Rabi-coupled bosons on the diamond chain at filling 1

Each site of the infinite diamond chain (each hub A is linked to the next through two B sites, which share a rung) holds any number of bosons a and b, with n = n_a + n_b. An A site (1/3 of all) has 4 side bonds, and a B site has 2 side bonds and 1 rung bond.
H = −Σ_side K_ij − 2 Σ_rung K_ij + Σ u_i, with K_ij = a_i†a_j + b_i†b_j + h.c. and u = 3n_a(n_a − 1) + 3n_b(n_b − 1) + 12n_a n_b − 2(a†b + b†a).
Bound e, the lowest energy per site at mean density ⟨n⟩ = 1.

Bounds and percentage ranges are rounded outwards (lower ends down, upper ends up). Gaps and other percentages come from the printed numbers.

Anderson's bound writes H as a sum of overlapping cluster Hamiltonians h, each at least its lowest level. Single bonds need no chemical potential here. Each h conserves N = Σ n, so small N can be diagonalized (levels at or near the minimum are rounded down, to certified floors). For the tail of large N, h is bounded by a sum of one-site floors, since ±K_ij ≤ n_i + n_j, and minimizing over the composition, with a†b + b†a ≤ n, gives u ≥ 3n² − 5n.
A side bond, from A to B, has h = −K₁₂ + ¼u₁ + ¼u₂. For N = 0…4 the lowest levels are 0, −1.5, −2.2046, −1.882, −0.689. For whole n the floor is 0.75n² − 2.25n ≥ n − 3.5 on A and 0.75n² − 2.25n ≥ n − 3.5 on B, so h ≥ N − 7, which is at least −2 from N = 5 on.
A rung bond has h = −2K₁₂ + ½(u₁ + u₂). For N = 0…4 the lowest levels are 0, −3, −4.4091, −3.763, −1.378. For whole n the floor is 1.5n² − 4.5n ≥ 3n − 9 on each end, so h ≥ 3N − 18, which is at least −3 from N = 5 on.
So e ≥ 4/3 × (−2.2046) + 1/3 × (−4.4091) ≥ −4.410.

For the star of bonds around an A site, let h be 0.76u − 0.02n at the centre, plus the mean of 0.48u + 0.88n − 2.36K over its 4 side neighbours. For N = 0…8 the lowest levels are 0, −2.184, −2.911, −3.371, −3.611, −3.6253, −3.373, −2.876, −2.156, and none is below −1.225 from there to N = 11. For whole n the floor is 2.28n² − 6.18n ≥ 0.81n − 4.86 on the centre and 0.36n² − 0.97n ≥ 0.81n − 2.12 on each of 4 tips, so h ≥ 0.81N − 13.34, which is at least −3.62 from N = 12 on.
For the star of bonds around a B site, let h be 0.55u + 0.13n at the centre, plus the mean of 0.12u + 0.455n − 0.82K over its 2 side neighbours, plus 0.21u + 0.32n − K for its rung neighbour. For N = 0…7 the lowest levels are 0, −1.755, −2.396, −2.613, −2.6205, −2.395, −1.963, −1.337, and none is below −0.535 from there to N = 10. For whole n the floor is 1.65n² − 4.44n ≥ 0.9n − 4.08 on the centre, 0.18n² − 0.4825n ≥ 0.9n − 2.65 on each of 2 tips and 0.63n² − 1.73n ≥ 0.9n − 2.74 on one tip, so h ≥ 0.9N − 12.12, which is at least −2.22 from N = 11 on.
The stars add up to H with u replaced by u + 0.89n, so e ≥ −0.89 + 1/3 × (−3.6253) + 2/3 × (−2.6205) ≥ −3.846.

Trial states bound e from above. The best Gutzwiller product of one-site states that was found has probabilities P(0), P(1), … ≈ 0.191, 0.629, 0.170, 0.010, <0.001, … with |⟨a⟩| = 0.62 and |⟨b⟩| = 0.62 on A, and 0.191, 0.629, 0.170, 0.010, <0.001, … with |⟨a⟩| = 0.62 and |⟨b⟩| = 0.62 on B. From its unrounded amplitudes, on-site energy −0.336 and hopping −3.07 give e ≤ −3.406. Products of clusters of 2 and 1 sites, holding all the rung bonds, give −3.482. Matrix-product states of bond dimension 2, 4 and 8 give −3.600, −3.650 and −3.664.

In the table, a cluster's bonds first have equal weights within a class, each with its share of its ends. Then each u, n and bond gets its own weight. The chemical potential is optimized for every entry. Sectors up to the listed N (lower for a row's smaller clusters) are certified one by one, on symmetric states, which hold the lowest level by Perron–Frobenius. A star's rim is the bonds among its tips. Gaps from the reweighted bounds to −3.664 are relative to T = 3.15, the size of the hopping energy in the matrix-product state.
clusters | sites | N ≤ | states in the largest sector | e ≥ (equal) | e ≥ (reweighted) | gap | seconds
bonds | 2, 2 | 18 | 1330 | −4.410 | −4.410 | 24% | 0.9
pairs of adjacent bonds of one class + rung bonds | 3, 3, 2 | 8 | 671 | −4.183 | −4.161 | 16% | 0.6
triangles | 3 | 8 | 671 | −4.040 | −4.040 | 12% | 0.1
two triangles on one bond | 4 | 10 | 5408 | −3.879 | −3.879 | 6.8% | 0.7
stars | 5, 4 | 13 | 28436 | −3.869 | −3.846 | 5.8% | 7
stars with their rims | 5, 4 | 13 | 69568 | −3.858 | −3.822 | 5.0% | 15

Once averaged over the lattice's symmetries, a state has the same ⟨n⟩, ⟨u⟩ and ⟨K⟩ throughout each class, and reweighting exploits that. The optimum of the equally weighted stars with their rims has these uncertified averages:
part | averages | its best share of the class's u or K
α: 1 A site of degree 4 | ⟨n⟩ = 0.99, ⟨u⟩ = −0.53 | 0.99
β: 4 B sites of degree 2 | ⟨n⟩ = 1.00, ⟨u⟩ = −0.65 | 0.98
4 side bonds α–β | ⟨K⟩ = 1.56 | 0.99
2 rung bonds β–β | ⟨K⟩ = 1.69 | 0.97
γ: 2 B sites of degree 3 | ⟨n⟩ = 1.00, ⟨u⟩ = −0.54 | 0.02
δ: 2 A sites of degree 2 | ⟨n⟩ = 1.00, ⟨u⟩ = −0.72 | 0.01
4 side bonds γ–δ | ⟨K⟩ = 1.63 | 0.01
1 rung bond γ–γ | ⟨K⟩ = 1.66 | 0.03
After reweighting, and leaving out any cluster whose bonds get almost no weight, ⟨u⟩ = −0.49 on A sites, ⟨u⟩ = −0.65 on B sites, ⟨K⟩ = 1.58 on side bonds and ⟨K⟩ = 1.67 on rung bonds. Leaving the weights of n, of u or of the bonds unoptimized gives −3.822, −3.855 or −3.853. With all weights free, also making equivalent sites agree on every P(n) up to n = 4 adds nothing visible. Thus −3.822 ≤ e ≤ −3.664, and the Gutzwiller bound is too high by 8.1% to 14% of T.

With the hopping scaled by s, using reweighted two triangles on one bond:
s | e ≥ | Gutzwiller e ≤
1/4 | −2.109 | −2.000
1/2 | −2.485 | −2.132
3/4 | −3.109 | −2.686
5/4 | −4.725 | −4.205
3/2 | −5.612 | −5.051
2 | −7.457 | −6.823
As e is concave in s, the true hopping energy at s = 1 is at least (−7.457 + 3.664)/1 = −3.793 and at most (−3.664 + 2.485)/0.5 = −2.358.